6 to 20 fermions held together by a power-law potential in one dimension

N identical fermions move in the one-dimensional continuum at zero total momentum, with H = Σpᵢ²/2m + Σv(rᵢⱼ) over all pairs and v(r) = √r. Units are ħ = m = 1. They have three spin states. Bound the bottom E of the spectrum when these hold 2 + 2 + 2, 4 + 3 + 3, 4 + 4 + 3 or 7 + 7 + 6 particles.

Bounds are rounded outwards (lower ones down, upper ones up), with each boson energy in the summary rounded up. Gaps come from the printed numbers.

Pairs. At zero total momentum H is the sum over pairs of ap² + v with a = 2/N (Hall–Post), so an even pair is above that operator's lowest even level, and an odd pair above its lowest odd one. Even pairs outnumber odd ones by at most Σ(column − row) over the Young diagram whose columns are the spin populations.
Stars. H is also half the sum, over each choice of a central particle, of the others moving independently around it in ap² + v with a = 1/(N − 1) (Lévy-Leblond). They must fill its levels by Pauli's rule. Let Fₙ be the sum of the lowest n, and F′ₙ the same for particles that must vanish at the centre, which see each odd level twice. A spin state with n particles then contributes [(N − n)Fₙ + nF′ₙ₋₁]/2.
Upper bounds come from determinants of oscillator orbitals, the lowest being exp(−r²/2s). With Q quanta, their internal kinetic energy is (Q + (1/2)(N − 1))/2s, and their potential energy is a sum of Talmi integrals Iₖ, the means of v in the densities r²ᵏ exp(−r²/2s). As v is concave in r², any tangent α + λr² lies above it, and that solvable problem bounds E from the same side (envelope theory).

N = 2 + 2 + 2. At a = 1/3 the even and odd levels are at least 0.850 and 1.471. The diagram gives 3, so at least 6 of the 15 pairs are odd, and E ≥ 9 × 0.850 + 6 × 1.471 ≥ 16.47. At a = 1/5 the lowest states are at or above 0.767, 1.328 and 1.601, so E ≥ 6 F₂ + 3 F′₁ = 6 × 2.095 + 3 × 1.328 ≥ 16.55. The determinant has Q = 3 and ⟨H⟩ = 2.75/s + (33/4)I₀ + (9/2)I₁ + (9/4)I₂. At s = 0.757, I₀, I₁, … ≈ 0.76690, 1.1504, 1.3421, so ⟨H⟩ ≈ 3.633 + 14.523 and E ≤ 18.16. The tangent at r = 1.21 has α ≈ 0.8250 and λ ≈ 0.1878, so E ≤ 15α + 5.5√(12λ) ≤ 20.64.

N = 4 + 3 + 3. At a = 1/5 the even and odd levels are at least 0.767 and 1.328. The diagram gives −3, so at least 24 of the 45 pairs are odd, and E ≥ 21 × 0.767 + 24 × 1.328 ≥ 47.97. At a = 1/9 the lowest states are at or above 0.682, 1.181, 1.424, 1.643 and 1.807, so E ≥ 3 F₄ + 2 F′₃ + 7 F₃ + 3 F′₂ = 3 × 4.930 + 2 × 4.005 + 7 × 3.287 + 3 × 2.362 ≥ 52.89. The determinant has Q = 12 and ⟨H⟩ = 8.25/s + (549/32)I₀ + (647/32)I₁ − (183/16)I₂ + (375/16)I₃ − (455/32)I₄ + (315/32)I₅. At s = 0.683, I₀, I₁, … ≈ 0.747432, 1.12115, 1.30801, 1.43881, 1.54158, 1.62722, so ⟨H⟩ ≈ 12.079 + 48.352 and E ≤ 60.44. The tangent at r = 1.48 has α ≈ 0.9124 and λ ≈ 0.1389, so E ≤ 45α + 16.5√(20λ) ≤ 68.56.

N = 4 + 4 + 3. At a = 2/11 the even and odd levels are at least 0.753 and 1.303. The diagram gives −5, so at least 30 of the 55 pairs are odd, and E ≥ 25 × 0.753 + 30 × 1.303 ≥ 57.91. At a = 1/10 the lowest states are at or above 0.668, 1.156, 1.394, 1.609 and 1.770, so E ≥ 7 F₄ + 4 F′₃ + 4 F₃ + 1.5 F′₂ = 7 × 4.827 + 4 × 3.921 + 4 × 3.218 + 1.5 × 2.312 ≥ 65.81. The determinant has Q = 15 and ⟨H⟩ ≈ 10/s + 66.413 s^(1/4). At s = 0.667, ⟨H⟩ ≈ 14.993 + 60.018 and E ≤ 75.02. The tangent at r = 1.53 has α ≈ 0.9277 and λ ≈ 0.1321, so E ≤ 55α + 20√(22λ) ≤ 85.12.

N = 7 + 7 + 6. At a = 1/10 the even and odd levels are at least 0.668 and 1.156. The diagram gives −38, so at least 114 of the 190 pairs are odd, and E ≥ 76 × 0.668 + 114 × 1.156 ≥ 182.5. At a = 1/19 the lowest states are at or above 0.588, 1.017, 1.226, 1.415, 1.556, 1.693, 1.805 and 1.915, so E ≥ 13 F₇ + 7 F′₆ + 7 F₆ + 3 F′₅ = 13 × 9.300 + 7 × 8.250 + 7 × 7.495 + 3 × 6.557 ≥ 250.7. The determinant has Q = 57 and ⟨H⟩ ≈ 33.25/s + 262.58 s^(1/4). At s = 0.58, ⟨H⟩ ≈ 57.33 + 229.15 and E ≤ 286.5. The tangent at r = 1.89 has α ≈ 1.031 and λ ≈ 0.09622, so E ≤ 190α + 66.5√(40λ) ≤ 326.4.

Summary. The first bound puts every pair in the even level. The gap is between the best lower bound and the upper one, relative to the trial state's kinetic energy.
N | no Pauli rule | parity | stars | upper bound | gap
2 + 2 + 2 | 12.75 | 16.47 | 16.55 | 18.16 | 44% (stars)
4 + 3 + 3 | 34.51 | 47.97 | 52.89 | 60.44 | 63% (stars)
4 + 4 + 3 | 41.41 | 57.91 | 65.81 | 75.02 | 61% (stars)
7 + 7 + 6 | 126.9 | 182.5 | 250.7 | 286.5 | 62% (stars)
Subtracting the energy of a Gaussian state of as many bosons proves that antisymmetry costs at least 16.55 − 12.87 = 3.68 for N = 6, 52.89 − 34.86 = 18.03 for N = 10, 65.81 − 41.80 = 24.01 for N = 11 and 250.7 − 128.2 = 122.5 for N = 20.